Free energy of the spin-½ anisotropic XY ferromagnet in a field on the dice lattice at T = 8

The infinite dice lattice has sites A, B and C in each cell (x,y). The bonds are A–B, A–B(−1,0), A–B(0,−1), B–C, B–C(−1,0), B–C(0,−1) and their translates, where a bare letter means cell 0. Each site has Pauli matrices X, Y, Z, and H is the sum of −2 XᵢXⱼ − YᵢYⱼ over bonds and −2 Zᵢ over sites. Bound f = −T ln tr e^(−H/T) per site.

Bounds are rounded outwards (lower ones down, upper ones up). Gaps and their scale Δ come from the printed numbers, and Δ is rounded up.

Cover the lattice with copies of a tile of N sites. The product of their Gibbs states gives Nf ≤ −T ln tr e^(−H_tile/T) + ⟨cut bonds⟩ (Gibbs–Bogoliubov). For a lower bound, put bonds related by H's symmetries in one class, and divide each coupling in the tile by the share of its class that the tiles keep. H is then the mean of that tiling's symmetric images, and as f is concave in H, Nf is at least the scaled tile's free energy.

The tile 1 = A, 2 = B, 3 = C has these levels.
even number of ↓: on ↑↑↑, ↑↓↓, ↓↑↓, ↓↓↑, [−6, −1, 0, −1; −1, 2, −3, 0; 0, −3, 2, −3; −1, 0, −3, 2] gives −2√10, −2, 2, 2√10
odd number of ↓: on ↑↑↓, ↑↓↑, ↓↑↑, ↓↓↓, [−2, −3, 0, −1; −3, −2, −3, 0; 0, −3, −2, −1; −1, 0, −1, 6] gives −2√10, −2, 2, 2√10
The trace is 2e^(0.7906) + 2e^(1/4) + 2e^(−1/4) + 2e^(−0.791) ≈ 9.442, and the cut bonds average zero, so f ≤ −5.9871. Scaling 1–2, 2–3 by 3 makes the trace e^(1.90) + e^(1.53) + e^(0.61) + e^(1/4) + e^(−1/4) + … ≈ 16.0946, so f ≥ −7.4093.

These are the bounds from the most compact tiles found, with times that leave out that search.
N | bonds kept | f ≥ | f ≤ | time
3 | 2 of 6 | −7.4093 | −5.9871 | <0.01 s
6 | 6 of 12 | −6.9546 | −6.0872 | 0.01 s
9 | 11 of 18 | −6.7741 | −6.1559 | 0.1 s

Now order the sites by y, then x, then letter. Give each a shield, a few earlier sites, and let h be its bonds to earlier sites plus its field. By strong subadditivity, f is at least the mean over sites of ⟨h⟩ − T[S(site and shield) − S(shield)]. Each term alone is at least −T ln λmax(R), where R is e^(−h/T) traced over the site.
A has the earlier neighbours B(−1,0), B(0,−1), and R has eigenvalues 2.063, 2.127, 2.323, 2.387. Its shield then grows by C(−1,0), C(0,−1).
B has the earlier neighbours A, C(−1,0), C(0,−1), and R has eigenvalues 2.137 (×2), 2.148 (×2), 2.222, 2.247, 2.716, 2.721. Its shield then grows by B(1,−1).
C has the earlier neighbour B, and R has eigenvalues 2.137, 2.148. Its shield then grows by C(1,−1), B(2,−1), B(1,−1).
So −(8/3) ln(2.387 × 2.721 × 2.148) gives f ≥ −7.03. The Markov entropy decomposition instead minimizes that mean over density matrices that agree wherever their images under H's symmetries overlap, with shields grown to k sites. Its gap to the best tiling's f ≤ −6.1559 is given relative to Δ = 0.870, the most that the best lower bound lets f lie below −T ln 2.
k | unknown averages | f ≥ | gap/Δ | time
1 | 49 | −6.7691 | 70% | 0.1 s
2 | 59 | −6.6612 | 58% | 0.1 s
3 | 142 | −6.5360 | 44% | 0.2 s
4 | 487 | −6.4150 | 30% | 1 s

These are some uncertified averages in the density matrices that attain those bounds, with a dash where none of them holds the sites.
average | k = 1 | k = 2 | k = 4
⟨XX⟩ on A, B | 0.430 | 0.398 | 0.276
⟨YY⟩ on A, B | 0.089 | 0.089 | 0.110
⟨Z⟩ on A | 0.205 | 0.213 | 0.221
⟨Z⟩ on B | 0.179 | 0.177 | 0.197
⟨XX⟩ on B(−1,0), B(0,−1) | 0.911 | 0.903 | 0.179
⟨XX⟩ on A, C(−1,0) | 0.887 | 0.638 | 0.139
⟨XX⟩ on C(−1,0), C(0,−1) | 0.887 | 0.382 | 0.102
⟨XX⟩ on B, C(1,−1) | – | 0.906 | 0.115

With translations as the only lattice symmetry, k = 3 gives −6.6595. For comparison, the high-temperature series −T ln 2 − 7T⁻¹ + (91/6)T⁻³ is no bound. It is set beside the bounds on f here.
T | k = 3 ≥ | tiles ≤ | series
32 | −22.423 | −22.338 | −22.399
16 | −11.577 | −11.403 | −11.524
8 | −6.536 | −6.155 | −6.391
4 | −4.702 | −3.898 | −4.286
2 | −4.403 | −3.194 | −2.990